A strict-correlation bound on the ground state of four electrons hopping on 8 sites of a face-centred cubic lattice

A finite lattice model has four spin-polarized electrons, at most one per site. With coordinates in units of 1/√2, the sites are A (2,0,0), B (2,1,1), C (3,2,1), D (4,3,1), E (1,1,2), F (2,2,2), G (3,3,2), H (0,1,3). The softened Coulomb pair energy 120/√(r² + 1) is rounded to w = 85, 60, 54, 42, 33 at squared distances r² = 1, 3, 4, 7, 12. A trap 26r² around F gives the rounded site energies v = A 104, B 26, C 26, D 78, E 26, F 0, G 26, H 78. With n_i counting the particles on site i, the Hamiltonian is Ĥ = T + Σ v_i n_i + W, where W is the total repulsion and T hops with amplitude −t = −30 along the bonds AB, BC, BE, BF, CD, CF, CG, DG, EF, EH, FG. E₀ is its lowest eigenvalue.

Bounds are rounded outwards (lower ones down, upper ones up). Gaps come from the printed numbers.

The pair energies are
   B  C  D  E  F  G  H
A 85 60 42 60 54 42 42
B    85 54 85 85 60 54
C       85 60 85 85 42
D          42 60 85 33
E             85 54 85
F                85 60
G                   42

Upper bounds. Without hopping, the best configuration (list of occupied sites) is BFGH, with repulsion 85 + 60 + 54 + 85 + 60 + 42 = 386 and site energy 130, so E₀ ≤ 516. A trial vector from diagonalizing 70 states gives E₀ ≤ 386.86, with ⟨n⟩ = A 0.36, B 0.56, C 0.29, D 0.50, E 0.42, F 0.71, G 0.47, H 0.70 (rounding makes them total 4.01). Gaps are relative to the 129.14 that hopping gains.

Lower bounds. For any potential u, Ĥ = (T + Σ (v_i + u_i) n_i) + (W − Σ u_i n_i). The first part describes free fermions, and is at least the sum of its lowest filled levels, which are rounded down here. The second is classical, and is at least its minimum over the 70 configurations.
1. Take u = 0. The filled levels sum to −76.58 − 7.47 + 29.32 + 41.50 = −13.23. The classical minimum is 286, at ADGH. So E₀ ≥ 272.77 (gap 88%).
2. Take u = −v, which leaves bare hopping. The filled levels sum to −97.95 − 46.14 − 19.48 + 0.00 = −163.57. The classical minimum is 386 + 130 = 516, at BFGH. So E₀ ≥ 352.43 (gap 27%).
3. Take the mean field of the trial occupations, Σ_{j≠i} w_ij ⟨n_j⟩, rounded and shifted: u = (27, 72, 95, 21, 81, 67, 56, 0). The filled levels sum to −6.48 + 49.53 + 72.94 + 95.12 = 211.11. The classical minimum is 361 − 259 = 102, at ACEG. So E₀ ≥ 313.11 (gap 57%).
4. Maximize over u, which is Kohn–Sham theory with the strictly correlated functional, and round: u = (0, 61, 53, 6, 62, 72, 46, 7). The filled levels sum to −19.00 + 37.37 + 70.24 + 84.89 = 173.50. The classical minimum is 361 − 161 = 200, at ACEG (tied with AEFG, AFGH, BDFH, BFGH and CEGH). So E₀ ≥ 373.50 (gap 10%).

Before u is rounded, mixtures of the free ground states and of the classical minima share one density, A 0.35, B 0.54, C 0.35, D 0.54, E 0.45, F 0.65, G 0.46, H 0.66 (uncertified). The determinant of the filled levels is itself a trial state, with energy at most 389.0. The gap of 13.36 has two sources: the trial vector lies 1.75 above step 4's sum of levels and 11.61 above its classical minimum. Eight of the vector's likeliest configurations are
configuration | repulsion W | Σu | W − Σu above its minimum | probability
BDFH | 54 + 85 + 54 + 60 + 33 + 60 = 346 | 146 | 0 | 0.117
BFGH | 85 + 60 + 54 + 85 + 60 + 42 = 386 | 186 | 0 | 0.090
ADFH | 42 + 54 + 42 + 60 + 33 + 60 = 291 | 85 | 6 | 0.062
BCFH | 85 + 85 + 54 + 85 + 42 + 60 = 411 | 193 | 18 | 0.057
AFGH | 54 + 42 + 42 + 85 + 60 + 42 = 325 | 125 | 0 | 0.057
BDEF | 54 + 85 + 85 + 42 + 60 + 85 = 411 | 201 | 10 | 0.054
BDGH | 54 + 60 + 54 + 85 + 33 + 42 = 328 | 120 | 8 | 0.046
ADEF | 42 + 60 + 54 + 42 + 60 + 85 = 343 | 140 | 3 | 0.039

Changing the hopping, with u optimized anew and each gap relative to that hopping's gain:
t | E₀ ≥, with u = 0 | E₀ ≥, best u | E₀ ≤ | gap
2 | 360.5 | 512.65 | 514.13 | 79%
5 | 354.4 | 501.22 | 506.51 | 56%
15 | 327.8 | 452.01 | 463.02 | 21%
30 | 272.7 | 373.50 | 386.86 | 10%
50 | 182.5 | 267.33 | 281.00 | 5.8%
200 | −606.4 | −544.52 | −532.34 | 1.2%